Delsarte–Yudin and Cohn–Woo three-point bounds for 17 particles on the sphere S² with the Yukawa repulsion exp(−4r)/r

N = 17 classical particles lie on the unit sphere in ℝ³, and r is the chord between two. The energy E sums exp(−4r)/r over all 136 pairs, and E₀ is its minimum.

Bounds are rounded outwards (lower ones down, upper ones up). The percentages that pairs and triples leave or close come from the printed bounds, and shares of the slack are rounded so that they add up.

Write exp(−4r)/r as f(t), with t = x·y = 1 − r²/2. The zonal polynomials of S² are P₁ = t, P₂ = (3t² − 1)/2, P₃ = (5t³ − 3t)/2, P₄ = (35t⁴ − 30t² + 3)/8, P₅ = (63t⁵ − 70t³ + 15t)/8, P₆ = (231t⁶ − 315t⁴ + 105t² − 5)/16, … By the addition theorem, each structure factor S_k = 1 + (2/17) Σ_pairs P_k(t) is a sum of squares. For h = Σ c_k P_k,
E = 144.5 c₀ − 8.5 h(1) + Σ_pairs (f − h) + 8.5 Σ_(k≥1) c_k S_k,
so E₀ ≥ 144.5 c₀ − 8.5 h(1) if h ≤ f and c₁, c₂, … ≥ 0.

Where should h touch f? The uniform moments are ⟨t^j⟩ = 0, 1/3, 0, 1/5, 0, 1/7, 0, … If S₁ to S_m vanished, a particle's 16 partners would have Σ t^j = 17⟨t^j⟩ − 1 = −1, 14/3, −1, 12/5, −1, 10/7, −1, … up to j = m. Rule m, the Gauss or Radau quadrature for these sums, puts w partners at each root t of a polynomial. As f's derivatives are nonnegative, its Hermite interpolant there is an h ≤ f. Each has c_k ≥ 0, and proves E₀ ≥ 8.5 Σ w f. The last column is the rule's own 1 + Σ w P_(m+1)(t), which no real configuration can make negative. All entries are calculated from the unrounded t and w.
m | polynomial | t (w) | f(t) | lower bound | S_(m+1)
1 | 16t + 1 | −1/16 (16) | 0.002014 | 0.27 | −6.9
2 | (t + 1)(45t − 11) | −1 (3.95), 0.244 (12.05) | 0.0001677, 0.005955 | 0.615 | −6.9
3 | 39t² + 6t − 11 | −0.614 (7.78), 0.460 (8.22) | 0.0004216, 0.01504 | 1.078 | −4.1
4 | (t + 1)(55t² − 10t − 11) | −1 (1.68), −0.365 (7.84), 0.547 (6.48) | 0.0001677, 0.0008149, 0.02336 | 1.343 | −3.2
5 | 40t³ + 15t² − 18t − 3 | −0.814 (3.91), −0.155 (6.68), 0.594 (5.41) | 0.0002575, 0.001507, 0.03025 | 1.4864 | −0.70
6 | (t + 1)(175t³ + 45t² − 75t − 9) | −1 (0.53), −0.742 (3.92), −0.116 (6.28), 3/5 (5.27) | 0.0001677, 0.0003068, 0.001702, 0.03124 | 1.5011 | 3.6
At m = 7, 35t⁴ + 140t³ + 30t² − 60t − 9 has a root outside (−1, 1). Rule 6 has S₈ = 4.5, S₉ = −2.5, S₁₀ = 0.65, S₁₁ = 0.44, S₁₂ = 0.89. Imposing S_k ≥ 0 up to k = 22 gives 1.5080.

For an explicit h of degree 5, round the nodes to −0.8, −0.8, −0.2, −0.2, 0.6, 0.6 (doubled where h is tangent). Calculated unrounded and shown to 6 decimals, f's divided differences are
order 0: 0.000267, 0.000267, 0.001314, 0.001314, 0.031237, 0.031237
order 1: 0.000636, 0.001746, 0.003941, 0.037404, 0.178745
order 2: 0.00185, 0.003658, 0.041829, 0.176676
order 3: 0.003013, 0.027265, 0.168559
order 4: 0.017323, 0.100924
order 5: 0.059715
h = 0.000267 + 0.000636(t + 0.8) + 0.00185(t + 0.8)² + 0.003013(t + 0.8)²(t + 0.2) + 0.017323(t + 0.8)²(t + 0.2)² + 0.059715(t + 0.8)²(t + 0.2)²(t − 0.6)
= 0.001871 + 0.002095t + 0.001954t² + 0.044825t³ + 0.100924t⁴ + 0.059715t⁵
= 0.022708 + 0.054582 P₁ + 0.058974 P₂ + 0.04447 P₃ + 0.023068 P₄ + 0.007583 P₅.
Here f − h = (t + 0.8)²(t + 0.2)²(t − 0.6)² f⁽⁶⁾(ξ)/720 ≥ 0, h(1) = 0.211385 and E₀ ≥ 1.484.

Could real particles follow rule 6? Call its shells A, B, C, D. The polynomials ℓ_a = Σ ℓ_ak P_k that are 1 on shell a and 0 on the others are −0.0938 − 0.4688 P₁ − 0.4688 P₂ − 1.0938 P₃, 0.4723 + 0.213 P₁ + 1.5837 P₂ + 1.843 P₃, 0.1626 − 0.7487 P₁ − 1.921 P₂ − 1.0097 P₃, 0.4588 + 1.0045 P₁ + 0.8061 P₂ + 0.2604 P₃. Sums of their products would be uniform averages, so a pair in shell c, at t, would carry 17 Σ ℓ_ak ℓ_bk P_k(t)/n_k − ℓ_a(1)δ_bc − ℓ_b(1)δ_ac triangles with the other sides a and b, where n_k = 1, 3, 5, 7 counts harmonics. The table uses the unrounded t and ℓ, and takes each triangle on one of its sides.
ab on c | Gram determinant | count
AA on A | −4 | 0.996
AB on A | −3.033 | −1.928
AC on A | −1.245 | 1.649
AD on A | −0.16 | −1.186
BB on A | −2.2 | 3.814
BC on A | −0.735 | −3.615
BD on A | −0.02 | 5.646
CC on A | −0.053 | 7.344
CD on A | −0.235 | 0.904
DD on A | −1.44 | −0.094
BB on B | −1.465 | −1.086
BC on B | −0.24 | 1.713
BD on B | 0.2 | 1.773
CC on B | 0.404 | 2.4
CD on B | 0.18 | 2.659
DD on B | −0.804 | 0.072
CC on C | 0.957 | 1.514
CD on C | 0.629 | 1.65
DD on C | 0.183 | 1.886
DD on D | 0.352 | 1.979
The count is negative for AB on A, AD on A, BC on A, DD on A and BB on B. The count is positive, although a negative determinant forbids the triangle, for AA on A, AC on A, BB on A, BD on A, CC on A, CD on A, BC on B and DD on B.

For three distinct particles x, y, z let u = x·y, v = x·z, p = y·z − uv and q = (1 − u²)(1 − v²). The zonal polynomials of the azimuths about x become Q₀ = 1, Q₁ = p, Q₂ = 2p² − q, Q₃ = 4p³ − 3pq, Q₄ = 8p⁴ − 8p²q + q², Q₅ = 16p⁵ − 20p³q + 5pq², … Averaged over triples, M_k[i, j] = 15⟨u^i v^j Q_k⟩ + ⟨u^(i+j) (1 − u²)^k⟩ is positive semidefinite, by the same addition theorem, and the Gram determinant requires q ≥ p². A semidefinite program adds this up to total degree D, and interval arithmetic verifies its bound.
D | moments | nearest shells t (w) with w > 0.06, uncertified | lower bound | seconds
12 | 101 | …, −0.56 (0.4), −0.23 (3.8), 0.01 (2.8), 0.58 (2.3), 0.62 (2.8) | 1.5120 | 0.6
14 | 146 | …, −0.25 (3.1), −0.02 (3.1), 0.36 (0.4), 0.58 (3.2), 0.64 (1.8) | 1.5244 | 3.3
16 | 203 | …, −0.22 (3.2), −0.01 (2.8), 0.46 (0.8), 0.61 (3.9), 0.67 (0.6) | 1.5280 | 10

The best of 1000 numerical descents has, numerically, the point group D5h, 3 kinds of site (10 + 5 + 2) and the Delaunay coordinations 5 (×12), 6 (×5). Its pairs lie at t = −1 (×1), −0.881 (×10), −0.809 (×5), −0.789 (×10), −0.615 (×10), −0.244 (×20), −0.186 (×10), −0.125 (×10), 0 (×10), 0.244 (×5), 0.309 (×5), 0.570 (×10), 0.615 (×10), 0.638 (×20), where f = 0.0001677, 0.0002201, 0.0002609, 0.0002739, 0.0004201, 0.001154, 0.001371, 0.001653, 0.002470, 0.005936, 0.007719, 0.02646, 0.03406, 0.03907 (at the unrounded t). Its verified energy gives 1.5280 ≤ E₀ ≤ 1.5436. Pairs alone leave 2.3% of the upper bound. Triples close 11.2% of that at D = 12, 46.1% at D = 14 and 56.2% at D = 16, leaving 1.0%.

At D = 14 the gain over pairs (uncertified) falls to 6% without M₁, 55% without M₂, 57% without M₃, 83% without M₄ and 76% without M₅. It stays above 95% without any one of q ≥ p² and M₀. These tests don't cover the other constraints. At D = 16, S₁ to S₁₀ are 0, 0.0013, 0.0013, 0.0019, 0.0017, 0.20, 4.0, 2.0, 0.20, 0.089 in the relaxed optimum (where 0 means under 10⁻⁴) and 0, 0.0018, 0, 0.0053, 0.11, 0.19, 3.8, 2.0, 0.0025, 0.84 in the trial. On the trial, the certificate's slack comes from penalized triangles (47%), M₄ (24%), M₂ (10%), M₀ (6%), M₃ (6%) and smaller terms (7%). No pair's slack can exceed the gap, so interval bounds on it show that a ground state has every r ≥ 0.5.